20 free fermions in a floor plan of eleven rectangles

· · A · ·
B C D · ·
E F G H I
· J K · ·

The lettered columns are 1, 1, 2, 1 and 1 wide, and the rows, from the top, 1, 2, 2 and 1 high. Spinless fermions fill the lowest 20 levels λₙ of the continuum −∇² in their union, which has hard walls. Bound each level and the total energy. Which particle numbers close a shell?

Bounds, including those on the gaps between levels, are rounded outwards (lower ones down, upper ones up). Gaps and percentages come from the printed bounds.

With area 25, the Li–Yau bound on the sum is 2π×20²/25 ≥ 100.5. Cutting the region into rectangles, and freeing each side that isn't entirely wall, lowers every level. A rectangle's levels are π² times the sum of (half-waves/length)² along x and y:

piece | size | hard on | levels/π²
A | 2×1 | left, right, top | (1/2)² + (1/2)² = 1/2; too high: 1 + (1/2)² = 5/4
BCDEFG | 4×4 | left | (1/8)² + 0 = 1/64; (1/8)² + (1/4)² = 5/64; (3/8)² + 0 = 9/64; (3/8)² + (1/4)² = 13/64; (1/8)² + (1/2)² = 17/64; (3/8)² + (1/2)² = 25/64; (5/8)² + 0 = 25/64; (5/8)² + (1/4)² = 29/64; (1/8)² + (3/4)² = 37/64; (5/8)² + (1/2)² = 41/64; (3/8)² + (3/4)² = 45/64; (7/8)² + 0 = 49/64; (7/8)² + (1/4)² = 53/64; (5/8)² + (3/4)² = 61/64; (1/8)² + 1 = 65/64; (7/8)² + (1/2)² = 65/64; too high: (3/8)² + 1 = 73/64
HI | 2×2 | right, bottom, top | (1/4)² + (1/2)² = 5/16; (3/4)² + (1/2)² = 13/16; too high: (1/4)² + 1 = 17/16
JK | 3×1 | left, right, bottom | (1/3)² + (1/2)² = 13/36; (2/3)² + (1/2)² = 25/36; too high: 1 + (1/2)² = 5/4

Hard partitions raise every level:

piece | size | levels/π²
A | 2×1 | (1/2)² + 1 = 5/4; too high: 1 + 1 = 2
BCDEFG | 4×4 | (1/4)² + (1/4)² = 1/8; (1/4)² + (1/2)² = 5/16; (1/2)² + (1/4)² = 5/16; (1/2)² + (1/2)² = 1/2; (1/4)² + (3/4)² = 5/8; (3/4)² + (1/4)² = 5/8; (1/2)² + (3/4)² = 13/16; (3/4)² + (1/2)² = 13/16; (1/4)² + 1 = 17/16; 1 + (1/4)² = 17/16; (3/4)² + (3/4)² = 9/8; (1/2)² + 1 = 5/4; 1 + (1/2)² = 5/4; (3/4)² + 1 = 25/16; 1 + (3/4)² = 25/16; too high: (1/4)² + (5/4)² = 13/8
HI | 2×2 | (1/2)² + (1/2)² = 1/2; (1/2)² + 1 = 5/4; 1 + (1/2)² = 5/4; too high: 1 + 1 = 2
JK | 3×1 | (1/3)² + 1 = 10/9; (2/3)² + 1 = 13/9; too high: 1 + 1 = 2

Crouzeix–Raviart levels μₙ on triangles of diameter at most h give 1/λₙ ≤ 1/μₙ + (0.1893h)² (Liu). This proves λ₂₂ ≥ 14.4, which lets the Lehmann–Goerisch method turn 21 piecewise polynomial Ritz functions into lower bounds. Level by level, there are four lower bounds and two upper ones:

n | ≥ cut | ≥ enclosing 6×6 box | ≥ Liu | ≥ Lehmann | ≤ Ritz | ≤ partitioned
1 | 0.15 | 0.54 | 0.95 | 0.95943 | 0.95945 | 1.24
2 | 0.77 | 1.37 | 2.05 | 2.06873 | 2.06874 | 3.09
3 | 1.38 | 1.37 | 2.55 | 2.57361 | 2.57363 | 3.09
4 | 2.00 | 2.19 | 3.46 | 3.48068 | 3.48070 | 4.94
5 | 2.62 | 2.74 | 3.91 | 3.94186 | 3.94188 | 4.94
6 | 3.08 | 2.74 | 4.27 | 4.29695 | 4.29696 | 6.17
7 | 3.56 | 3.56 | 5.39 | 5.43053 | 5.43055 | 6.17
8 | 3.85 | 3.56 | 6.05 | 6.10583 | 6.10586 | 8.02
9 | 3.85 | 4.66 | 6.29 | 6.35318 | 6.35321 | 8.02
10 | 4.47 | 4.66 | 6.81 | 6.86915 | 6.86918 | 10.49
11 | 4.93 | 4.93 | 7.79 | 7.86421 | 7.86424 | 10.49
12 | 5.70 | 5.48 | 8.53 | 8.61984 | 8.61988 | 10.97
13 | 6.32 | 5.48 | 8.86 | 8.96076 | 8.96082 | 11.11
14 | 6.85 | 6.85 | 9.77 | 9.91120 | 9.91136 | 12.34
15 | 6.93 | 6.85 | 10.30 | 10.43008 | 10.43022 | 12.34
16 | 7.55 | 7.12 | 10.93 | 11.08272 | 11.08294 | 12.34
17 | 8.01 | 7.12 | 11.02 | 11.15395 | 11.15413 | 12.34
18 | 8.17 | 7.95 | 11.43 | 11.57630 | 11.57664 | 12.34
19 | 9.40 | 7.95 | 12.24 | 12.40321 | 12.40381 | 14.26
20 | 10.02 | 8.77 | 12.76 | 12.93509 | 12.93622 | 15.43

Below, bracketing sums the cut and partitioned columns, and the finer Liu row and the last row sum theirs. The other rows are separate runs. Rows with a polynomial degree use Lehmann–Goerisch and Ritz, on meshes that are plain or graded towards the re-entrant corners. Liu's totals are compared with the last upper bound.

method | size | total ≥ | total ≤ | gap/upper | time
bracketing | 4 and 4 pieces | 99 | 181 | 45% | –
Liu, h = 0.56 | 480 edges | 126.7 | – | 14% | 50 ms
Liu, h = 0.14 | 7968 edges | 145.3 | – | 1.2% | 1.0 s
degree 2 | 145 functions | no bound, as Ritz value 21 is 14.53 | 154.0 | – | 8 ms
degree 3 | 343 functions | 144.0 | 147.8 | 2.6% | 30 ms
degree 3, graded | 751 functions | 145.3 | 147.5 | 1.5% | 50 ms
degree 5, graded | 3311 functions | 147.0173 | 147.0205 | 0.0022% | 0.2 s

With λ₂₁ ≥ 13.26378, the lower bounds' mean spacing is 0.615. The widest proved gaps follow six particles (at least 1.13, or 1.8 spacings), one particle (at least 1.10, or 1.8 spacings) and ten particles (at least 0.995, or 1.6 spacings). Even the narrowest, after 16 particles, is at least 0.071, so all 20 levels are simple.